Choosing moments to bound the energy of a seven-site cluster with 11 bonds in the Hubbard model

The seven sites have one orbital each, and the 11 bonds are 1–2–3–4, 6–7, 1–4, 1–5, 2–4, 2–5, 3–5, 3–6 and 3–7. The Hamiltonian is H = −t Σ hᵢⱼ + U Σ nᵢ↑nᵢ↓, where hᵢⱼ = Σσ (c†ᵢσ cⱼσ + h.c.) hops along a bond. Here t = −1 and U = 3, so energies are in units of |t|.

E₀ is the lowest energy of this finite lattice model with six electrons. Which of 10 families of constraints raise a lower bound on it most?

Bounds are rounded outwards (lower ones down, upper ones up), and in the table of candidates, shares between 1.5% and 2% are rounded down. Unless stated otherwise, gaps and percentages come from the printed numbers.

The one-electron levels are −2.197, −1.300, −1, −0.514, 0, 1.595 and 3.417, so six free electrons close a shell below a gap of 0.486, at a total of −8.99. With the interaction, the best determinant found, with Sᶻ = 1, gives E₀ ≤ −5.4015, and a Lanczos vector of spin 1 over 1225 determinants gives E₀ ≤ −5.8816. Their difference, 0.4801, serves as the correlation energy.

A ground state makes the matrix ⟨A†B⟩ positive semidefinite for A, B in any list of operators, and has ⟨A†(Σnᵢ − 6)⟩ = 0, so the least ⟨H⟩ under these conditions is a lower bound. The first list has 1, cᵢσ, nᵢ, nᵢ↑nᵢ↓, cᵢ↑cᵢ↓, the spins Sᵢ and their adjoints. Averaging over spin rotations and the four permutations of the sites that preserve H leaves 92 unknown moments, and the bound is −8.7001. No state has the optimal moments found. They make site 2 empty, single and double with probabilities p₀ = 0.000, p₁ = 1.000 and p₂ = 0.000, for which Cauchy–Schwarz limits √(⟨h₁₂⟩² + ⟨h₂₃⟩² + ⟨h₂₄⟩² + ⟨h₂₅⟩²) to √(8p₁)(√p₀ + √p₂) = 0.00, yet they have √(0.304² + 1.219² + 0.925² + 0.925²) = 1.81.

At site 1 the equations of motion are
  [c₁↑, H] = c₂↑ + c₄↑ + c₅↑ + 3n₁↓c₁↑,
  [n₁↓c₁↑, H] = 3n₁↓c₁↑ + (n₁↓c₂↑ − S⁻₁c₂↓ + c†₂↓c₁↑c₁↓) + (n₁↓c₄↑ − S⁻₁c₄↓ + c†₄↓c₁↑c₁↓) + (n₁↓c₅↑ − S⁻₁c₅↓ + c†₅↓c₁↑c₁↓).
They suggest some of these 10 candidates, each taken together with adjoints, spin-rotated images and i ↔ j:
- Hubbard operators: nᵢ↓cᵢ↑ on the 7 sites
- bond hops: c†ᵢσ cⱼσ′ on the 11 bonds
- spin-dressed electrons: Sᶻᵢcⱼ↑ + S⁻ᵢcⱼ↓ on the 11 bonds
- charge-dressed electrons: nᵢcⱼ↑ on the 11 bonds
- spin-3/2 operators: S⁺ᵢcⱼ↓ on the 11 bonds
- exchange operators: Sᵢ·Sⱼ on the 11 bonds
- distant spin dressings: Sᶻᵢcₖ↑ + S⁻ᵢcₖ↓ on the 8 pairs i, k two bonds apart
- distant pairs: cᵢσ cₖσ′ on the 8 pairs i, k two bonds apart
- two-site density matrices: ρ ⪰ 0 on the 11 bonds
- three-site density matrices: ρ ⪰ 0 on the 17 connected triples

Each round tries every candidate left. The table gives the share of the remaining gap that it closes, and the best is kept. A row ends when its family is kept. Nothing tried in round 6 reaches 2%, so we stop there. Figures for sets whose bounds aren't printed use unrounded values.

candidate | round 1 | round 2 | round 3 | round 4 | round 5 | round 6
Hubbard operators | 63% | 61%
bond hops | 59% | 30% | 19% | 4% | 4% | 1%
spin-dressed electrons | 0% | 35% | 46%
charge-dressed electrons | 31% | 11% | 13% | 18% | 15%
spin-3/2 operators | 0% | 11% | 11% | 2% | 1% | 1%
exchange operators | 0% | 5% | 1.8% | <0.1% | <0.1% | <0.1%
distant spin dressings | 0% | 7% | 19% | 27%
distant pairs | 8% | <0.1% | 0% | 0% | 0% | 0%
two-site density matrices | 27% | 0% | 0% | 0% | 0% | 0%
three-site density matrices | 67%

round | added | moments | largest block | seconds for the kept set | E₀ ≥ | gap/correlation energy
1 | three-site density matrices | 699 | 10 | 0.3 | −6.8181 | 195%
2 | Hubbard operators | 702 | 10 | 0.4 | −6.2454 | 76%
3 | spin-dressed electrons | 766 | 23 | 0.5 | −6.0793 | 41%
4 | distant spin dressings | 889 | 30 | 0.7 | −6.0253 | 30%
5 | charge-dressed electrons | 1068 | 43 | 1.1 | −6.0042 | 26%

The spin-dressed electrons work together with the three-site density matrices: they raise the bound by under 0.001 in round 1, but by 0.326 in round 2. Once the three-site density matrices are in, the gain from bond hops falls from 1.664 to 0.280. Leaving one family out of the final set multiplies its gap by 1.32 (three-site density matrices), 3.9 (Hubbard operators), 1.95 (spin-dressed electrons), 1.32 (distant spin dressings) and 1.17 (charge-dressed electrons).

Here are some uncertified moments of the optima found, beside the symmetry-averaged trial state's.

moment | round 1 | round 2 | round 5 | trial state
⟨n₁⟩ | 0.826 | 0.855 | 0.799 | 0.882
⟨n₂⟩ | 0.948 | 0.981 | 1.048 | 1.060
⟨n₃⟩ | 0.939 | 0.968 | 0.904 | 0.990
⟨n₄⟩ | 0.808 | 0.755 | 0.738 | 0.729
⟨n₆⟩ | 0.836 | 0.843 | 0.886 | 0.805
⟨n₁↑n₁↓⟩ | 0.034 | 0.052 | 0.051 | 0.065
⟨n₂↑n₂↓⟩ | 0.078 | 0.140 | 0.205 | 0.221
⟨n₃↑n₃↓⟩ | 0.111 | 0.151 | 0.123 | 0.187
⟨n₄↑n₄↓⟩ | 0.032 | 0.041 | 0.040 | 0.039
⟨n₆↑n₆↓⟩ | 0.033 | 0.033 | 0.057 | 0.024
⟨h₁₂⟩ | −0.512 | −0.512 | −0.658 | −0.675
⟨h₁₄⟩ | −0.780 | −0.742 | −0.629 | −0.586
⟨h₂₃⟩ | −0.719 | −0.851 | −0.879 | −0.849
⟨h₂₄⟩ | −0.695 | −0.748 | −0.841 | −0.863
⟨h₃₄⟩ | −0.735 | −0.547 | −0.485 | −0.496
⟨S₁·S₂⟩ | −0.011 | −0.035 | −0.052 | −0.044
⟨S₁·S₄⟩ | −0.164 | −0.118 | −0.061 | −0.047
⟨S₂·S₃⟩ | −0.117 | −0.176 | −0.131 | −0.089
⟨S₂·S₄⟩ | −0.102 | −0.105 | −0.103 | −0.103

The mean occupations per one-electron orbital, each rounded on its own, are:

level | round 1 | round 2 | round 5 | trial state
−2.197 | 1.987 | 1.909 | 1.849 | 1.872
−1.300 | 1.570 | 1.659 | 1.786 | 1.820
−1.000 | 1.123 | 1.109 | 1.275 | 1.000
−0.514 | 0.906 | 0.953 | 0.751 | 1.012
0.000 | 0.351 | 0.265 | 0.193 | 0.154
1.595 | 0.050 | 0.070 | 0.096 | 0.093
3.417 | 0.012 | 0.035 | 0.049 | 0.050

With the multipliers checked in interval arithmetic, the families kept give −6.0042 ≤ E₀ ≤ −5.8816. For other values of U, here is the bracket with the first list and Hubbard operators, and the share of it that one more family closes.

U | −8 | −2 | 1 | 2 | 4 | 8 | 16
E₀ ≤ | −26.871 | −12.407 | −7.681 | −6.644 | −5.361 | −4.314 | −3.794
E₀ ≥ | −27.815 | −12.757 | −7.899 | −7.281 | −6.714 | −6.197 | −5.800
bond hops | 8% | 26% | 51% | 32% | 18% | 14% | 11%
spin-dressed electrons | 21% | 42% | 81% | 69% | 68% | 68% | 71%
charge-dressed electrons | 61% | 56% | 40% | 27% | 28% | 34% | 47%
spin-3/2 operators | 0% | 0% | 0% | 0% | 0% | 0% | 0%
exchange operators | 0% | 0% | 0% | 0% | 0% | 0% | 0%
distant spin dressings | 7% | 14% | 20% | 13% | 22% | 20% | 18%
distant pairs | 0% | 0% | 0% | 0% | 0% | 0% | 0%
two-site density matrices | 18% | 24% | 27% | 22% | 30% | 40% | 59%
three-site density matrices | 62% | 66% | 78% | 69% | 65% | 66% | 76%